Two electrons in an oblate quantum dot

Two electrons in a trap with frequencies 1, 1 and 1.5 have the relative Hamiltonian H = p² + ¼[x² + y² + 2.25z²] + λ/r on ℝ³, in oscillator units, with λ = 20. E₁ ≤ E₂ ≤ … are its triplet levels that are odd in z, with angular momentum 2 about that axis.

Bounds, including ρ, are rounded outwards (lower ones down, upper ones up). Gaps come from the printed numbers.

At λ = 0, the levels 1.5(i + ½) + (j + 1), with i odd and j = 2, 4, …, begin with 5.25 at (1, 2), 7.25 at (1, 4), 8.25 at (3, 2), 9.25 at (1, 6), 10.25 at (3, 4), 11.25 at (1, 8), 11.25 at (5, 2), 12.25 at (3, 6) and 13.25 at (1, 10). The tangent 20/r ≥ 30/3.78 − 10r²/3.78³ takes 0.7406 off each squared trap frequency, leaving modes 1.2286 and 0.5093. So E₁ ≥ 11.307 from 7.9365 + 1.5 × 1.2286 + 3 × 0.5093 and E₂ ≥ 12.325 from 7.9365 + 1.5 × 1.2286 + 5 × 0.5093.

Trial functions are rᵏ Y(l, m = 2) exp(−0.3r²), with θ the angle from the z axis and |l| ≤ k ≤ D. H sends rᵏ to [l(l + 1) − k(k + 1)]rᵏ⁻² + λrᵏ⁻¹ + (1.2k + 1.8)rᵏ + (−0.11 + 0.3125 cos²θ)rᵏ⁺², and between l = 3, 5 and 7, cos²θ has diagonal 1/3, 17/39, 103/221 and couplings √(4/99) and √(96/1859).

Levels rise with λ, and if Eₙ₊₁ ≥ ρ, a state with mean η < ρ and variance σ² proves Eₙ ≥ η − σ²/(ρ − η). So start from E₉ ≥ 13.25, and raise λ while the Ritz value of E₈ (D = 28) stays under that.
λ | Ritz values just below η | η − σ²/(ρ − η) | from here on
3 | 10.19, 11.15, 12.13, 12.17 | 13.0895 − (1.0×10⁻¹¹)/(13.25 − 13.0895) | E₈ ≥ 13.089
5.5 | 10.05, 10.95, 11.89, 12.84 | 12.9114 − (4.3×10⁻¹³)/(13.089 − 12.9114) | E₇ ≥ 12.911
5.5 | 9.08, 10.05, 10.95, 11.89 | 12.8439 − (3.8×10⁻¹²)/(12.911 − 12.8439) | E₆ ≥ 12.843
8.5 | 8.27, 10.02, 10.97, 11.84 | 12.7395 − (1.2×10⁻¹³)/(12.843 − 12.7395) | E₅ ≥ 12.739
11.5 | 9.22, 10.92, 11.86 | 12.69004 − (2.60×10⁻¹³)/(12.739 − 12.69004) | E₄ ≥ 12.69
14 | 9.98, 11.65 | 12.5807 − (4.2×10⁻¹⁶)/(12.69 − 12.5807) | E₃ ≥ 12.58
17 | 10.86 | 12.4934 − (1.0×10⁻¹⁴)/(12.58 − 12.4934) | E₂ ≥ 12.493

At λ = 20, take ρ = 12.493. The same inequality, Temple's, now bounds E₁ from the unrounded η and σ². E₁'s gap is relative to its Coulomb shift 6.46.
D | functions | E₁ | σ² for E₁ | gap | time
4 | 2 | [3.96, 12.31] | 1.6 | 129% | 7 ms
6 | 6 | [11.33, 11.80] | 0.32 | 7.3% | 20 ms
8 | 12 | [11.655, 11.715] | 0.045 | 0.93% | 9 ms
12 | 30 | [11.70581, 11.70610] | 0.00022 | 0.0045% | 20 ms
16 | 56 | [11.70606964, 11.70607011] | 3.6×10⁻⁷ | 7.3×10⁻⁶% | 30 ms
24 | 132 | [11.706070076, 11.706070077] | 2.3×10⁻¹³ | 1.5×10⁻⁸% | 80 ms
For E₁ alone, ρ = 12.325 would have served too. E₁'s trial state has weights 0.8103, 0.1722, 0.0164, 0.0010 in l = 3, 5, 7, 9, and under 0.0001 in each other l.